Magnetization steps of spins 3/2 on a square trapezohedron

All 10 sites have spin s = 3/2. H = Σ J Sᵢ·Sⱼ over 16 bonds:
J = 1 on 1–2, 1–8, 1–9, 2–3, 2–10, 3–4, 3–9, 4–5, 4–10, 5–6, 5–9, 6–7, 6–10, 7–8, 7–9, 8–10
Bound the lowest energy E(S) of each total spin. With M the total Sᶻ, which M are provably the ground state's in H − hM?

Bounds on E(S) are rounded outwards (lower ones down, upper ones up), and the largest ε is rounded up. Gaps, steps and percentages come from the printed numbers.

The polarized state has E(15) = 16×2.25 = 36. A magnon Σ uᵢS⁻ᵢ lowers this by ε if εuᵢ = Σⱼ J sⱼ(uᵢ − uⱼ). Here Σⱼ J sⱼ is 4.5 on {1…8} and 6 on {9,10}, which leads to ε(ε − 9/2)²(ε − 15/2)(ε² − 9ε + 63/4)²(ε² − (27/2)ε + 36) = 0. The largest ε is the top root of ε² − (27/2)ε + 36, just under 9.8424. With each spin split into 2s spins 1/2, magnons are bosons whose hard cores and SᶻSᶻ repulsion (J > 0) only raise the energy, so E(15 − k) ≥ 36 − 9.8424k, and ε is the saturation field.

For S = 10, split H − (68/9)M into solvable pieces and their symmetry images, whose minima add up to a lower bound. S(A) sums the spins on the sites A, and a ⊗ b → c gives the sizes of two spins and of their sum. M′ is a piece's own M:
  (4/9) S₁·S₂ − (4/3)M′ is least at 3/2 ⊗ 3/2 → 2: (4/9)×(−3/4) − (4/3)×2 = −3; likewise S₁·S₈, S₂·S₃, S₃·S₄, S₄·S₅, S₅·S₆, S₆·S₇ and S₇·S₈
  (4/9) S₉·S(1,5) − (14/9)M′ is least at 3/2 ⊗ 3 → 5/2: (4/9)×(−7/2) − (14/9)×(5/2) = −49/9; likewise S₉·S(3,7), S₁₀·S(2,6) and S₁₀·S(4,8)
  (5/18) S(1,3)·S(2,9) − (10/9)M′ is least at 3 ⊗ 3 → 3: (5/18)×(−6) − (10/9)×3 = −5 [8 images]
Bonds in several pieces get their full J: 4/9 + 2×5/18 = 1 on 1–2, 1–9 (and bonds equivalent by symmetry). The pieces' fields total 14/9 + 2×4/3 + 3×10/9 = 68/9 on 1…8; 2×14/9 + 4×10/9 = 68/9 on 9, 10. The sum is −8×3 − 4×49/9 − 8×5 = −772/9, so at M = S, E(S) ≥ −772/9 + (68/9)S.

A moment bound minimizes ⟨H⟩ requiring only ⟨O†O⟩ ≥ 0 for spin polynomials O of a given degree (at degree 3, scalars and vectors on connected sites), and that S² acts as S(S+1) in the moments used. From degree 2 it also uses two facts about a sector's lowest state: ⟨[H, Sᵢ·Sⱼ×Sₖ]⟩ = 0, and ⟨[O, [H, O]]⟩ ≥ 0 for O = Σ c Sᵢ·Sⱼ. At S = 10 the sizes are 7 (<0.1 s), 99 (0.1 s) and 535 (0.6 s) moments. Certified bounds on E(S), with the pieces retuned for each S:
S | multiplets | magnons ≥ | pieces ≥ | degree 1 ≥ | degree 2 ≥ | degree 3 ≥ | trial ≤
14 | 9 | 26.157 | 26.000 | 6.260 | 25.990 | 26.157 | 26.158
13 | 45 | 16.315 | 16.000 | −2.748 | 16.679 | 16.933 | 16.942
12 | 165 | 6.472 | 6.500 | −11.072 | 8.064 | 8.364 | 8.385
11 | 485 | −3.370 | −2.000 | −18.717 | 0.148 | 0.468 | 0.500
10 | 1197 | −13.212 | −10.223 | −25.690 | −7.064 | −6.746 | −6.705
9 | 2553 | −23.055 | −17.455 | −31.997 | −13.577 | −13.273 | −13.227
8 | 4785 | −32.897 | −24.300 | −37.648 | −19.401 | −19.120 | −19.070
7 | 7965 | −42.740 | −29.182 | −42.650 | −24.548 | −24.294 | −24.244
6 | 11,845 | −52.582 | −33.546 | −47.010 | −29.028 | −28.806 | −28.757
5 | 15,753 | −62.424 | −37.400 | −50.736 | −32.852 | −32.663 | −32.619
4 | 18,657 | −72.267 | −40.600 | −53.832 | −36.027 | −35.872 | −35.834
3 | 19,425 | −82.109 | −43.500 | −56.303 | −38.560 | −38.438 | −38.406
2 | 17,225 | −91.952 | −43.500 | −58.153 | −40.454 | −40.359 | −40.335
1 | 11,925 | −101.794 | −43.500 | −59.385 | −41.711 | −41.638 | −41.621
0 | 4269 | −111.636 | −43.500 | −60.001 | −42.334 | −42.271 | −42.265

Relative to the spectrum's width, about 36 + 42.265 = 78.265, the worst gaps to the trial energies are 89% for magnons (at S = 0), 6.7% for pieces (at S = 8), 25% for degree 1 (at S = 14), 0.46% for degree 2 (at S = 10) and 0.064% for degree 3 (at S = 7).

M = S is lowest wherever its trial energy − hS is below the lower bound − hS′ of every other spin S′. That proves these steps below saturation:
  M = 0 between h = 0 and −41.638 + 42.265 = 0.627
  M = 1 between h = −41.621 + 42.271 = 0.65 and −40.359 + 41.621 = 1.262
  M = 2 between h = −40.335 + 41.638 = 1.303 and −38.438 + 40.335 = 1.897
  M = 3 between h = −38.406 + 40.359 = 1.953 and −35.872 + 38.406 = 2.534
  M = 4 between h = −35.834 + 38.438 = 2.604 and −32.663 + 35.834 = 3.171
  M = 5 between h = −32.619 + 35.872 = 3.253 and −28.806 + 32.619 = 3.813
  M = 6 between h = −28.757 + 32.663 = 3.906 and −24.294 + 28.757 = 4.463
  M = 7 between h = −24.244 + 28.806 = 4.562 and −19.12 + 24.244 = 5.124
  M = 8 between h = −19.07 + 24.294 = 5.224 and −13.273 + 19.07 = 5.797
  M = 9 between h = −13.227 + 19.12 = 5.893 and −6.746 + 13.227 = 6.481
  M = 10 between h = −6.705 + 13.273 = 6.568 and 0.468 + 6.705 = 7.173
  M = 11 between h = 0.5 + 6.746 = 7.246 and 8.364 − 0.5 = 7.864
  M = 12 between h = 8.385 − 0.468 = 7.917 and 16.933 − 8.385 = 8.548
  M = 13 between h = 16.942 − 8.364 = 8.578 and 26.157 − 16.942 = 9.215
  M = 14 between h = 26.158 − 16.933 = 9.225 and 36 − 26.158 = 9.842
The widest of these, at 13/15 of the full M, spans 6.5% of the saturation field. The graph is bipartite, so Lieb–Mattis gives S = 0 at h = 0 without any numerics.